A quantum dot of 21 unit cubes in four layers

Layer 1:
· · · · ·
· A B C ·
D E · · ·
F · · · ·

Layer 2:
· · G · ·
· H I J K
L M · · ·
N O · · ·

Layer 3:
· · · · ·
P Q · · ·
R S · · ·
· T · · ·

Layer 4:
· · · · ·
U · · · ·
· · · · ·
· · · · ·

Layers are stacked along z, with x to the right and y up the page. Bound the lowest eigenvalue λ of the continuum −∇² in the union of A to U, with ψ = 0 on its surface. Where is the coarse lower bound's slack?

Bounds are rounded outwards (lower ones down, upper ones up). Gaps come from the printed bounds.

Enlarging the dot lowers λ, so the enclosing 5×4×4 box gives λ ≥ π²(1/25 + 1/16 + 1/16) ≥ 1.628. The ball of the same volume 21, with a radius just under 1.7115, lies lower too (Faber–Krahn), so λ ≥ π²/1.7115² ≥ 3.369. Along a wall-to-wall chord of length ℓ, the kinetic energy is at least π²/ℓ² per unit probability. Summed over the axis-parallel chords through a point, 1/ℓ² is 1/16 + 1/9 + 1/9 = 41/144 in H; 1/9 + 1/9 + 1/4 = 17/36 in A, M, Q and S; 1/16 + 1/4 + 1/4 = 9/16 in I; 1/9 + 1/4 + 1/4 = 11/18 in D, E, L, O and R; 1/4 + 1/4 + 1/4 = 3/4 in N and P; 1/16 + 1/4 + 1 = 21/16 in J; and no less in B, C, F, G, K, T and U. So λ ≥ 41π²/144 ≥ 2.810.

A plane section, which costs at least its own lowest level (certified separately), can replace two of the chords. Each cube then pays for its section and for the chord normal to it.

normal | sections and their lower bounds | a cheapest cube | λ ≥
x | AEHMOQST 2.72; DFLNPRU 4.66; BGI 9.58; CJ 12.33; K 19.73 | H: 2.72 + π²/16 | 3.33
y | ABCHIJKPQU 3.41; DELMRS 3.56; FNOT 8.58; G 19.73 | H: 3.41 + π²/9 | 4.50
z | GHIJKLMNO 4.66; PQRST 4.69; ABCDEF 8.09; U 19.73 | H: 4.66 + π²/9 | 5.75

The inscribed 3×1×2 box ABCHIJ gives λ ≤ 49π²/36 ≤ 13.44. A better trial state mixes the normalized ground states of four boxes, each extended by zero: u₁ on DELMRS (2×1×3, level 13.44), u₂ on HMOQST (1×3×2, level 13.44), u₃ on LMNO (2×2×1, level 14.81) and u₄ on PQRS (2×2×1, level 14.81). Where they overlap, (∫uᵢuⱼ, ∫∇uᵢ·∇uⱼ) is (0.348, 1.63) for u₁u₂; (0.429, 2.60) for u₁u₃; (0.214, 1.30) for u₁u₄; (0.291, 1.77) for u₂u₃ and u₂u₄. These are rounded to the safe side, and ψ = 5u₁ + 5u₂ + 3u₃ + 2u₄ has ∫ψ² ≥ 112.1 and ∫|∇ψ|² ≤ 1138.53, so λ ≤ 10.16.

Hersch's method gives each shared face its own number p, and adds p∫ψ² over that face to the energy on one side and −p∫ψ² on the other, which changes nothing in total. Each cube then separates into intervals with these Robin coefficients at their ends (∞ at walls), and λ is at least the lowest cube's level. The table gives each interval's two coefficients and its ground state, with rounded constants and coordinates measured within the cube, and adds up the exact levels, each rounded down.

cube | x ends: ground state | y | z | level ≥
A | (∞, 1.7): sin(2.22x) | (−0.8, ∞): sin(0.759(1−y)) | (∞, −0.6): sin(1.05z) | 4.94 + 0.57 + 1.10 = 6.61
B | (−1.7, 2.2): sinh(1.68(1−x) + 1.0) | (∞, ∞): sin(πy) | (∞, −1.1): sinh(0.553z) | −2.84 + 9.86 − 0.31 = 6.71
C | (−2.2, ∞): sinh(2.14(1−x)) | (∞, ∞): sin(πy) | (∞, −0.4): sin(1.26z) | −4.58 + 9.86 + 1.59 = 6.87
D | (∞, −0.3): sin(1.35x) | (1.2, ∞): sin(2.09(1−y)) | (∞, −0.8): sin(0.759z) | 1.82 + 4.37 + 0.57 = 6.76
E | (0.3, ∞): sin(1.74(1−x)) | (∞, 0.8): sin(1.96y) | (∞, −1.1): sinh(0.553z) | 3.03 + 3.83 − 0.31 = 6.55
F | (∞, ∞): sin(πx) | (∞, −1.2): sinh(0.790y) | (∞, −1.7): sinh(1.55z) | 9.86 − 0.63 − 2.42 = 6.81
G | (∞, ∞): sin(πx) | (−3.6, ∞): sinh(3.59(1−y)) | (∞, ∞): sin(πz) | 9.86 − 12.93 + 9.86 = 6.79
H | (∞, 2): sin(2.29x) | (−0.8, ∞): sin(0.759(1−y)) | (0.6, 0.3): cos(0.905z − 0.59) | 5.23 + 0.57 + 0.81 = 6.61
I | (−2, 2.5): sinh(1.99(1−x) + 1.1) | (∞, 3.6): sin(2.53y) | (1.1, ∞): sin(2.06(1−z)) | −3.97 + 6.39 + 4.24 = 6.66
J | (−2.5, 3.6): sinh(2.49(1−x) + 0.85) | (∞, ∞): sin(πy) | (0.4, ∞): sin(1.79(1−z)) | −6.22 + 9.86 + 3.20 = 6.84
K | (−3.6, ∞): sinh(3.59(1−x)) | (∞, ∞): sin(πy) | (∞, ∞): sin(πz) | −12.93 + 9.86 + 9.86 = 6.79
L | (∞, −0.6): sin(1.05x) | (1.2, ∞): sin(2.09(1−y)) | (0.8, 0.5): cos(1.08z − 0.64) | 1.10 + 4.37 + 1.15 = 6.62
M | (0.6, ∞): sin(1.88(1−x)) | (1.2, 0.8): cos(1.30y − 0.75) | (1.1, 0.5): cos(1.16z − 0.76) | 3.53 + 1.68 + 1.35 = 6.56
N | (∞, 0): sin(πx/2) | (∞, −1.2): sinh(0.790y) | (1.7, ∞): sin(2.22(1−z)) | 2.46 − 0.63 + 4.94 = 6.77
O | (0, ∞): cos(πx/2) | (∞, −1.2): sinh(0.790y) | (∞, 1.5): sin(2.17z) | 2.46 − 0.63 + 4.72 = 6.55
P | (∞, −0.7): sin(0.921x) | (−1.2, ∞): sinh(0.790(1−y)) | (∞, 3.6): sin(2.53z) | 0.84 − 0.63 + 6.39 = 6.60
Q | (0.7, ∞): sin(1.92(1−x)) | (−0.6, ∞): sin(1.05(1−y)) | (−0.3, ∞): sin(1.35(1−z)) | 3.68 + 1.10 + 1.82 = 6.60
R | (∞, −0.7): sin(0.921x) | (∞, 1.2): sin(2.09y) | (−0.5, ∞): sin(1.17(1−z)) | 0.84 + 4.37 + 1.35 = 6.56
S | (0.7, ∞): sin(1.92(1−x)) | (1.4, 0.6): cos(1.27y − 0.83) | (−0.5, ∞): sin(1.17(1−z)) | 3.68 + 1.62 + 1.35 = 6.65
T | (∞, ∞): sin(πx) | (∞, −1.4): sinh(1.14y) | (−1.5, ∞): sinh(1.29(1−z)) | 9.86 − 1.31 − 1.66 = 6.89
U | (∞, ∞): sin(πx) | (∞, ∞): sin(πy) | (−3.6, ∞): sinh(3.59(1−z)) | 9.86 + 9.86 − 12.93 = 6.79

Hence λ ≥ 6.55, set by E and O, which beats the planes' 5.75. Subdividing tightens this. Each row below uses the optimal p on its grid for the lower bound, and Rayleigh–Ritz with piecewise triquadratic functions for the upper one. Graded parts grow as 1:3:5 from both ends.

parts per side | numbers p | functions | lower | upper | gap/upper | time
1 | 30 | 61 | 6.63 | 8.35 | 21% | 10 ms
2 equal | 372 | 867 | 7.22 | 8.14 | 11% | 40 ms
4 equal | 3504 | 8743 | 7.60 | 8.05 | 5.6% | 0.7 s
4 graded | 3504 | 8743 | 7.70 | 8.02 | 4.0% | 0.8 s
6 graded | 12420 | 31691 | 7.83 | 8.00 | 2.1% | 13 s

With undivided cubes, the best p makes all 21 levels equal, and their Lagrange multipliers act as probabilities. On the best trial state the 21 inequalities have a total slack of 8.00 − 6.63 ≈ 1.4. The shares, uncertified, are:

cube | multiplier | trial probability | slack
M | 26.3% | 30.6% | 23.5%
L | 15.5% | 17.1% | 12.4%
S | 10.2% | 12.9% | 6.7%
O | 5.2% | 6.2% | 7.0%
R | 5.8% | 5.6% | 8.5%
H | 8.2% | 5.5% | 10.8%
N | 5.6% | 4.9% | 5.9%
E | 5.1% | 4.5% | 7.1%
D | 3.9% | 3.7% | 4.4%
Q | 3.8% | 3.3% | 4.3%
T | 1.5% | 1.6% | 1.6%
A | 2.5% | 1.4% | 2.3%
P | 2.2% | 1.1% | 2.8%
F | 1.4% | 0.9% | 1.1%
I | 1.8% | 0.5% | 1.3%
B | 0.7% | 0.2% | 0.2%
the other five together | 0.3% | <0.1% | 0.1%